Ground state of 13 particles with the logarithmic repulsion −ln r in a 2D harmonic trap

13 identical classical particles move in 2 dimensions, each with the energy U = ρ²/2 at distance ρ from the centre. Each of the 78 pairs adds v = −ln r, with r the straight-line distance. Enclose the lowest energy E₀ over all configurations.

Bounds, including the cost of any other n, are rounded outwards (lower ones down, upper ones up). Gaps come from the printed bounds.

The tangent in r² at r = 3.61 gives v ≥ −0.78371 − 0.038367r² (rounded outwards). As Σ_pairs r² ≤ 13 Σρ², each particle is left with U − 0.498771ρ² ≥ 0, and E₀ ≥ −61.2. A regular 13-gon at ρ = 2.45 has the distances 1.173, 2.277, 3.249, 4.033, 4.582, 4.864. Unrounded, they give v = −0.159263, −0.822922, −1.17844, −1.39442, −1.52204, −1.58192, with U = 3.00125, so E₀ ≤ −47.55.

The best of 600 numerical descents (one mirror line), with its particles grouped by ρ, and with distances and energies from the unrounded positions:
particles | ρ | azimuths φ (°) | nearest r | ΣU | Σv within
4 | 1.22 to 1.25 | 46 136 224 314 | 1.67 to 1.7 | 3.05297 | −4.04088
9 | 2.75 to 2.89 | 0 39 80 119 161 199 241 280 321 | 1.67 to 1.9 | 35.94703 | −47.28786
Pairs between rows add −37.42010. The total, verified and rounded up, gives E₀ ≤ −49.7488.

Let K(x, x′) = Σ_m K_m(ρ, ρ′) cos m(φ − φ′). If each K_m is a positive semidefinite form in a few functions of ρ, then Σ_ij K, with i = j included, is a sum of squares. Subtracting it and sharing the one-body terms among the pairs gives E₀ ≥ 78 min [v − 2K(x, x′) + W(x) + W(x′)] with W = [U − K(x, x)]/12. With functions adapted to the trial configuration above, a semidefinite program picks K at sampled positions, and the minimum is then bounded rigorously on small cells, and far out by the growth of U. Its dual, the relaxed optimum, is a pair distribution that no configuration need have. The table gives its (uncertified) particle count and mean ρ in zones cut midway between the rows above. Gaps are relative to 13a|v′(a)| = 13.0, with a = 1.70 the median nearest distance.
functions for m = 0, 1, … | relaxed optimum | lower bound | gap | seconds
3 1 1 1 | 4.92 at 1.38, 8.08 at 2.92 | −52.71 | 23% | 5.8
4 2 2 1 1 | 2.7 at 0.97, 10.3 at 2.67 | −50.598 | 6.5% | 6.6
5 3 3 2 2 2 1 1 | 3.5 at 1.17, 9.5 at 2.77 | −49.8384 | 0.69% | 10
6 5 4 4 4 3 3 2 2 1 1 1 | 3.57 at 1.15, 9.43 at 2.79 | −49.7684 | 0.15% | 11
8 7 6 6 5 5 5 4 4 3 3 2 2 2 1 1 1 | 3.55 at 1.15, 9.45 at 2.79 | −49.7635 | 0.11% | 14

A harmonic costs nothing on a thin ring where its own sum vanishes. On the trial's largest row, the unrounded angles give Σ_ij cos m(φ − φ′) = 0.001, 3×10⁻⁷, 7×10⁻⁷, 0.08, 0.11, 0.0002, 4×10⁻⁶, 0.07, 80.05, 0.14, 0.0001, 0.0006, 0.87, 0.81 for m = 1 to 14. Of the best kernel's gap of 0.0147 (with shares from unrounded values), 43% is the trial's Σ_ij K, led by m = 0 (33%) and m = 9 (3%). Passing from sampled positions to whole cells loses 30%, and the rest is pairs above the minimum.

The number n of particles with ρ < 2 is 4 in the trial and 3.55 in the best kernel's relaxed optimum. Once n is fixed, pairs with two, one or no particles there can have separate minima. For n = 4 a new kernel gives 6 × (−0.630198) + 36 × (−0.6369162) + 36 × (−0.6401869) ≥ −49.7569. One more kernel is made for n = 0 to 3 together and one for n = 5 to 13 together (42 s in all), and each n takes the best bound from any kernel, the earlier ones included:
n | E, at least
0 to 1 | −49.5764
2 | −49.6492
3 | −49.7414
4 | −49.7569
5 | −49.6684
6 | −49.5754
7 to 13 | −49.4882
Every ground state thus has n = 4, and any other n costs at least 0.0074 more. In all, −49.7569 ≤ E₀ ≤ −49.7488, a gap of 0.062% against the tangent's 88%.